The transverse-field Ising model on a 12-site fragment of the face-centred cubic lattice, at Γ = 0.5

With Pauli matrices on 12 sites, H = C − Γ Σ Xᵢ and C = Σ J ZᵢZⱼ over 20 bonds:
J = 1 on 1–3, 1–6, 2–3, 2–6, 3–4, 3–5, 3–6, 3–7, 4–7, 5–7, 6–8, 6–9, 6–10, 7–10, 7–11, 7–12, 8–10, 9–10, 10–11, 10–12
Bound the lowest energy E₀.

Bounds are rounded outwards (lower ones down, upper ones up), and the values g(b) are rounded down before they are summed. Errors come from the printed bounds.

C is least, −12, in 2 configurations, such as {3,6,7,10} down, which frustrates 3–6, 3–7, 6–10, 7–10. So −12 − 12×0.5 = −18 ≤ E₀ ≤ −12. Give each site half of its bonds' energy, of size at most ½Σ|J|. Xᵢ anticommutes with that, so E₀ ≥ −8×√(0.5² + 1²) − 4×√(0.5² + 3²) ≥ −21.110. That ignores frustration. Sharing out only 0.2C, and bounding the rest by C's minimum, E₀ ≥ −0.8×12 − 8×√(0.5² + 0.2²) − 4×√(0.5² + 0.6²) ≥ −17.033.

No off-diagonal element is positive, so E₀ ≥ min Hψ/ψ over configurations, for any ψ > 0 (Barta). Take ψ = r^(C/2) with r = 0.656. If flipping site i raises C by 2bᵢ, then Hψ/ψ = Σ g(bᵢ) with g(b) = −b/2 − 0.5×0.656ᵇ, which is at least −3.04 at b = 6, −2.093 at 4, −1.216 at 2, −0.5 at 0, −0.162 at −2, −0.7 at −4, −3.275 at −6. The worst configuration at each value of C:
C | configurations | down spins of the worst | Hψ/ψ
−12 | 2 | {3,6,7,10} | 12g(2) ≥ −14.592
−8 | 208 | {3,6,7} | 2g(4) + 5g(2) + 4g(0) + g(−2) ≥ −12.428
−4 | 1336 | {6,7} | 2g(6) + 8g(0) + 2g(−2) ≥ −10.404
0 | 1264 | {3,6} | 2g(4) + 2g(2) + 4g(0) + 2g(−2) + 2g(−4) ≥ −10.342
4 | 908 | {1,2,4,5} | 5g(2) + 6g(−2) + g(−6) ≥ −10.327
8 | 304 | {3} | g(6) + 4g(0) + 4g(−2) + 2g(−4) + g(−6) ≥ −10.363
12 | 56 | {1,2} | 2g(2) + 8g(−2) + 2g(−6) ≥ −10.278
16 | 16 | {1} | g(2) + 7g(−2) + 2g(−4) + 2g(−6) ≥ −10.3
20 | 2 | {} | 8g(−2) + 4g(−6) ≥ −14.396
So Barta's bound is E₀ ≥ −14.592.

The eigenvector certifies −12.76939 ≤ E₀ ≤ −12.76938. It has mean X ≈ 0.26, and weight ≈ 0.81 on the 2 minima of C. Optimized Barta and Rayleigh bounds, with sizes counted after symmetry, and errors from that upper end relative to the 0.76938 that it gains below −12:
  log ψ ∝ C (1 parameter): −14.577 (235%) and −12.202 (74%)
  a weight per bond (2 parameters): −13.768 (130%) and −12.549 (29%)
  + ZᵢZⱼ at distance 2 (6 parameters): −12.820 (6.6%) and −12.746 (3.0%)
  + all ZᵢZⱼ (7 parameters): −12.810 (5.3%) and −12.750 (2.5%)
  + any function of each bᵢ (11 parameters, 0.1 s): −12.796 (3.5%) and −12.7619 (0.97%)
Minimizing ⟨H⟩ subject only to ⟨O†O⟩ ≥ 0 needs no enumeration. It gives −13.078 (40%; 23 moments) with O spanned by 1 and single Paulis, −13.071 (39%; 42 moments) with bond ZZ too and −12.7751 (0.74%; 205 moments, 0.7 s) with all bond strings.

The two simple lower bounds at other fields, each retuned, with wC shared out among the sites and the rest bounded by C's minimum:
Γ | w | anticommutation ≥ | r | Barta ≥ | E₀ ≤
0.25 | 0.1 | −14.52 | 0.58 | −13.01 | −12.18
1 | 0.4 | −22.07 | 0.742 | −18.61 | −15.59
3 | 1 | −42.27 | 0.8704 | −39.28 | −37.41
10 | 1 | −122.17 | 0.9537 | −121.15 | −120.47